The equation of state of the extended Hubbard model on the chain of linked squares

Spin-½ electrons move on an infinite one-dimensional lattice with sites A, B, C and D in each cell. Each cell's bonds, with the far end's cell offset in brackets, are of two types:
  α (in squares): A–B, A–C, B–D, C–D
  β (links): D–A(1)
Coordination numbers are 3 for A and D, and 2 for B and C.

  H = Σ_bonds [−t T_ij + V n_i n_j] + Σ_sites U d_i,

with T_ij = Σ_σ (c†_iσ c_jσ + h.c.), n_i = n_i↑ + n_i↓ and d_i = n_i↑ n_i↓. Here t = 1, V = 1 and U = 2. Let e(n) be the ground-state energy per site at n electrons per site. What do bounds on it prove about the chemical potential, the charge gap at n = 3/2 and phase separation?

Bounds are rounded outwards (lower ones down, upper ones up), and the lines' intercepts down; a tiny safety margin can shift even round values. Percentages come from the printed numbers.

Lower bounds come from Anderson's argument. In a symmetry-averaged state equivalent terms have equal means, so one cell of H − μ Σ n_i has the same mean as any cluster operator h with the same total coefficient for each type of term. That mean is at least the lowest level of h over all particle numbers. The equivalent sites are A ~ D and B ~ C. The coefficients are optimized on the sites B0 C0 D0 A1, and then on A0 B0 C0 D0 A1 B1 C1 D1, there with T_ij and S_i·S_j allowed on further pairs (S_i the spin at i), in 3 s a point. Sites are named by position, so B1 is site B of cell 1. Upper bounds are from matrix-product states of bond dimension up to 56. The gap between the two is given relative to the energy that the upper bound gains over uncorrelated sites, filled at random so as to minimize just the on-site terms.

At n = 3/2, with sites numbered from 1 as listed, the coefficients on four sites, at μ = 7.23, round to
  h = −4(T_13 + T_23)/2 − T_34 + 4.85 d_3 − 0.85 d_4 + 4(d_1 + d_2)/2 + 4(n_1 n_3 + n_2 n_3)/2 + n_3 n_4 − 13.84 n_3 − 0.62 n_4 − 14.46(n_1 + n_2)/2.
With 0, 1, 2, … electrons the lowest levels are about 0.00, −14.95, −25.93, −29.93, −33.19, −33.93, −34.101, −33.03, −29.84. The proved minimum gives e ≥ [−34.1015 + 7.23 × 6]/4 ≥ 2.319.

The table's other lower bounds, including all those on 8 sites, come from separate certificates that are not shown. Unless stated otherwise, what follows uses the better lower bound in each row. Each certificate holds at every density, as a line of slope μ below e(n).
n | lower bound, 4 sites | lower bound, 8 sites | upper bound | uncorrelated sites | gap | the better bound's line
1/8 | −0.321 | −0.321 | −0.307 | 0.020 | 4.3% | −0.001 − 2.562n
1/4 | −0.641 | −0.585 | −0.555 | 0.078 | 4.7% | −0.19 − 1.581n
1/2 | −0.997 | −0.819 | −0.787 | 0.313 | 2.9% | −0.819
3/4 | −0.741 | −0.466 | −0.427 | 0.703 | 3.5% | −1.888 + 1.895n
1 | −0.139 | 0.150 | 0.186 | 1.250 | 3.4% | −2.785 + 2.935n
5/4 | 0.771 | 1.030 | 1.095 | 2.453 | 4.8% | −4.648 + 4.542n
3/2 | 2.319 | 2.508 | 2.554 | 3.813 | 3.7% | −8.163 + 7.114n
13/8 | 3.397 | 3.483 | 3.518 | 4.551 | 3.4% | −9.883 + 8.225n
7/4 | 4.499 | 4.558 | 4.586 | 5.328 | 3.8% | −11.654 + 9.264n
Exactly, e(0) = 0 and e(2) = 7.

Since e is convex, its slopes on either side of n lie between those of any chords to a lower and a higher density. The best chords give:
  n = 1/8: μ ≥ (−0.321 − 0)/0.125 ≥ −2.57 and μ ≤ (−0.555 + 0.321)/0.125 ≤ −1.87
  n = 1/4: μ ≥ (−0.585 + 0.307)/0.125 ≥ −2.23 and μ ≤ (−0.787 + 0.585)/0.25 ≤ −0.80
  n = 1/2: μ ≥ (−0.819 + 0.555)/0.25 ≥ −1.06 and μ ≤ (−0.427 + 0.819)/0.25 ≤ 1.57
  n = 3/4: μ ≥ (−0.466 + 0.787)/0.25 ≥ 1.28 and μ ≤ (0.186 + 0.466)/0.25 ≤ 2.61
  n = 1: μ ≥ (0.150 + 0.427)/0.25 ≥ 2.30 and μ ≤ (1.095 − 0.150)/0.25 ≤ 3.78
  n = 5/4: μ ≥ (1.030 − 0.186)/0.25 ≥ 3.37 and μ ≤ (2.554 − 1.030)/0.25 ≤ 6.10
  n = 3/2: μ ≥ (2.508 − 1.095)/0.25 ≥ 5.65 and μ ≤ (3.518 − 2.508)/0.125 ≤ 8.08
  n = 13/8: μ ≥ (3.483 − 2.554)/0.125 ≥ 7.43 and μ ≤ (4.586 − 3.483)/0.125 ≤ 8.83
  n = 7/4: μ ≥ (4.558 − 3.518)/0.125 ≥ 8.32 and μ ≤ (7 − 4.558)/0.25 ≤ 9.77
The charge gap at n = 3/2, the jump of the slope, is at most 8.08 − 5.65 = 2.43. Chords cannot show that it is positive.

If two densities coexist, e is linear between them. That rules out these pairs, and any that enclose them:
  0 and 1/4: mixed with weights 1/2 and 1/2, they have energy at least −0.293, but e(1/8) ≤ −0.307;
  1/8 and 1/2: mixed with weights 2/3 and 1/3, they have energy at least −0.487, but e(1/4) ≤ −0.555;
  1/4 and 3/4: mixed with weights 1/2 and 1/2, they have energy at least −0.526, but e(1/2) ≤ −0.787;
  1/2 and 1: mixed with weights 1/2 and 1/2, they have energy at least −0.335, but e(3/4) ≤ −0.427;
  3/4 and 5/4: mixed with weights 1/2 and 1/2, they have energy at least 0.282, but e(1) ≤ 0.186;
  1 and 3/2: mixed with weights 1/2 and 1/2, they have energy at least 1.329, but e(5/4) ≤ 1.095;
  5/4 and 13/8: mixed with weights 1/3 and 2/3, they have energy at least 2.665, but e(3/2) ≤ 2.554;
  3/2 and 7/4: mixed with weights 1/2 and 1/2, they have energy at least 3.533, but e(13/8) ≤ 3.518;
  13/8 and 2: mixed with weights 2/3 and 1/3, they have energy at least 4.655, but e(7/4) ≤ 4.586.

At a given μ the density minimizes e − μn. A line a + sn and a trial value Φ of e − μn then require a + (s − μ)n ≤ Φ.
  At μ = 0 the state with n = 1/2 reaches −0.787, so n ≥ (−0.787 + 0.190)/(−1.581) ≥ 0.37 and n ≤ (−0.787 + 1.888)/1.895 ≤ 0.59.
  At μ = 2 the state with n = 3/4 reaches −1.927, so n ≥ (−1.927 + 0.819)/(0 − 2) ≥ 0.55 and n ≤ (−1.927 + 2.785)/(2.935 − 2) ≤ 0.92.
  At μ = 4.5 the state with n = 5/4 reaches −4.530, so n ≥ (−4.530 + 2.785)/(2.935 − 4.5) ≥ 1.11 and n ≤ (−4.530 + 8.163)/(7.114 − 4.5) ≤ 1.39.
  At μ = 7 the state with n = 3/2 reaches −7.946, so n ≥ (−7.946 + 4.648)/(4.542 − 7) ≥ 1.34 and n ≤ (−7.946 + 9.883)/(8.225 − 7) ≤ 1.59.